A pentagon in the magnetic field B = 1

The vertices are (0, 0), (5, 0), (7, 4), (5, 5) and (0, 3). Bound the lowest eigenvalue λ₁ of the continuum (−i∇ − A)², with curl A = B and hard walls.

Bounds, including that on |A|, are rounded outwards (lower ones down, upper ones up). Percentages come from the printed bounds.

The flux is 1×25/2π = 3.98 quanta. Take A = B(0.1x − 0.6y + 0.9, 0.4x − 0.1y − 1.1).

corner | A/B | squared
(0, 0) | (0.9, −1.1) | 2.02
(5, 0) | (1.4, 0.9) | 2.77
(7, 4) | (−0.8, 1.3) | 2.33
(5, 5) | (−1.6, 0.4) | 2.72
(0, 3) | (−0.9, −1.4) | 2.77

So |A| ≤ 1.67B, and by the triangle inequality no √λₙ moves faster than 1.67 per unit of B. If the bound so carried for level n exceeds Ritz value n − 1, Lehmann–Goerisch restores tight lower bounds below n. Each step thus spends at least one level. At B = 0, where Lehmann–Goerisch starts the chain from Liu's bound on a higher level, 0.86380 ≤ λ₁ ≤ 0.86381. Each row carries one bound to the next field, checks it against the Ritz value below it, and encloses λ₁ there.

at the old B | new B | carried bound | Ritz | λ₁
λ₂₇ ≥ 16.65 | 0.05 | (√16.65 − 0.0835)² ≥ 15.97 | λ₂₆ ≤ 15.58 | 0.8647 to 0.8648
λ₂₅ ≥ 15.26 | 0.06 | (√15.26 − 0.0167)² ≥ 15.12 | λ₂₄ ≤ 14.84 | 0.8651 to 0.8652
λ₂₄ ≥ 14.62 | 0.07 | (√14.62 − 0.0167)² ≥ 14.49 | λ₂₃ ≤ 14.20 | 0.8655 to 0.8656
λ₂₂ ≥ 13.83 | 0.14 | (√13.83 − 0.1169)² ≥ 12.97 | λ₂₁ ≤ 12.73 | 0.8709 to 0.8710
λ₂₀ ≥ 12.41 | 0.15 | (√12.41 − 0.0167)² ≥ 12.29 | λ₁₉ ≤ 12.06 | 0.8720 to 0.8721
λ₁₈ ≥ 11.74 | 0.22 | (√11.74 − 0.1169)² ≥ 10.95 | λ₁₇ ≤ 10.77 | 0.8814 to 0.8815
λ₁₇ ≥ 10.71 | 0.29 | (√10.71 − 0.1169)² ≥ 9.958 | λ₁₆ ≤ 9.833 | 0.8943 to 0.8944
λ₁₅ ≥ 9.710 | 0.32 | (√9.710 − 0.0501)² ≥ 9.400 | λ₁₄ ≤ 9.280 | 0.9009 to 0.9010
λ₁₄ ≥ 9.221 | 0.38 | (√9.221 − 0.1002)² ≥ 8.622 | λ₁₃ ≤ 8.541 | 0.9160 to 0.9161
λ₁₃ ≥ 8.504 | 0.42 | (√8.504 − 0.0668)² ≥ 8.118 | λ₁₂ ≤ 7.994 | 0.9274 to 0.9276
λ₁₂ ≥ 7.978 | 0.49 | (√7.978 − 0.1169)² ≥ 7.331 | λ₁₁ ≤ 7.212 | 0.9501 to 0.9502
λ₁₁ ≥ 7.195 | 0.54 | (√7.195 − 0.0835)² ≥ 6.754 | λ₁₀ ≤ 6.693 | 0.9683 to 0.9684
λ₁₀ ≥ 6.664 | 0.58 | (√6.664 − 0.0668)² ≥ 6.323 | λ₉ ≤ 6.266 | 0.9840 to 0.9841
λ₉ ≥ 6.254 | 0.65 | (√6.254 − 0.1169)² ≥ 5.682 | λ₈ ≤ 5.592 | 1.013 to 1.014
λ₈ ≥ 5.584 | 0.75 | (√5.584 − 0.167)² ≥ 4.822 | λ₇ ≤ 4.786 | 1.062 to 1.063
λ₇ ≥ 4.770 | 0.79 | (√4.770 − 0.0668)² ≥ 4.482 | λ₆ ≤ 4.413 | 1.082 to 1.083
λ₆ ≥ 4.407 | 0.89 | (√4.407 − 0.167)² ≥ 3.733 | λ₅ ≤ 3.679 | 1.138 to 1.139
λ₅ ≥ 3.676 | 0.97 | (√3.676 − 0.1336)² ≥ 3.181 | λ₄ ≤ 3.132 | 1.187 to 1.188
λ₄ ≥ 3.126 | 1 | (√3.126 − 0.0501)² ≥ 2.951 | λ₃ ≤ 2.255 | 1.20677 to 1.20679

After 19 steps with 561 quintic functions (3.5 s), 1.20677 ≤ λ₁ ≤ 1.20679, a width of 0.0058% of the magnetic shift, which is about 1.20679 − 0.86380 = 0.34299. Also 1.622 ≤ λ₂ ≤ 1.623 and 2.254 ≤ λ₃ ≤ 2.255. The Landau bound λ₁ ≥ B reaches 83% of λ₁, and the diamagnetic bound, which is the field-free 0.86380, reaches 72%. Uncertified, the field-free state has the position covariance C ≈ [1.14, 0.234; 0.234, 0.633], so its shift B² det C/tr C ≈ 0.376 in the best linear gauge is 1.10 times the true one.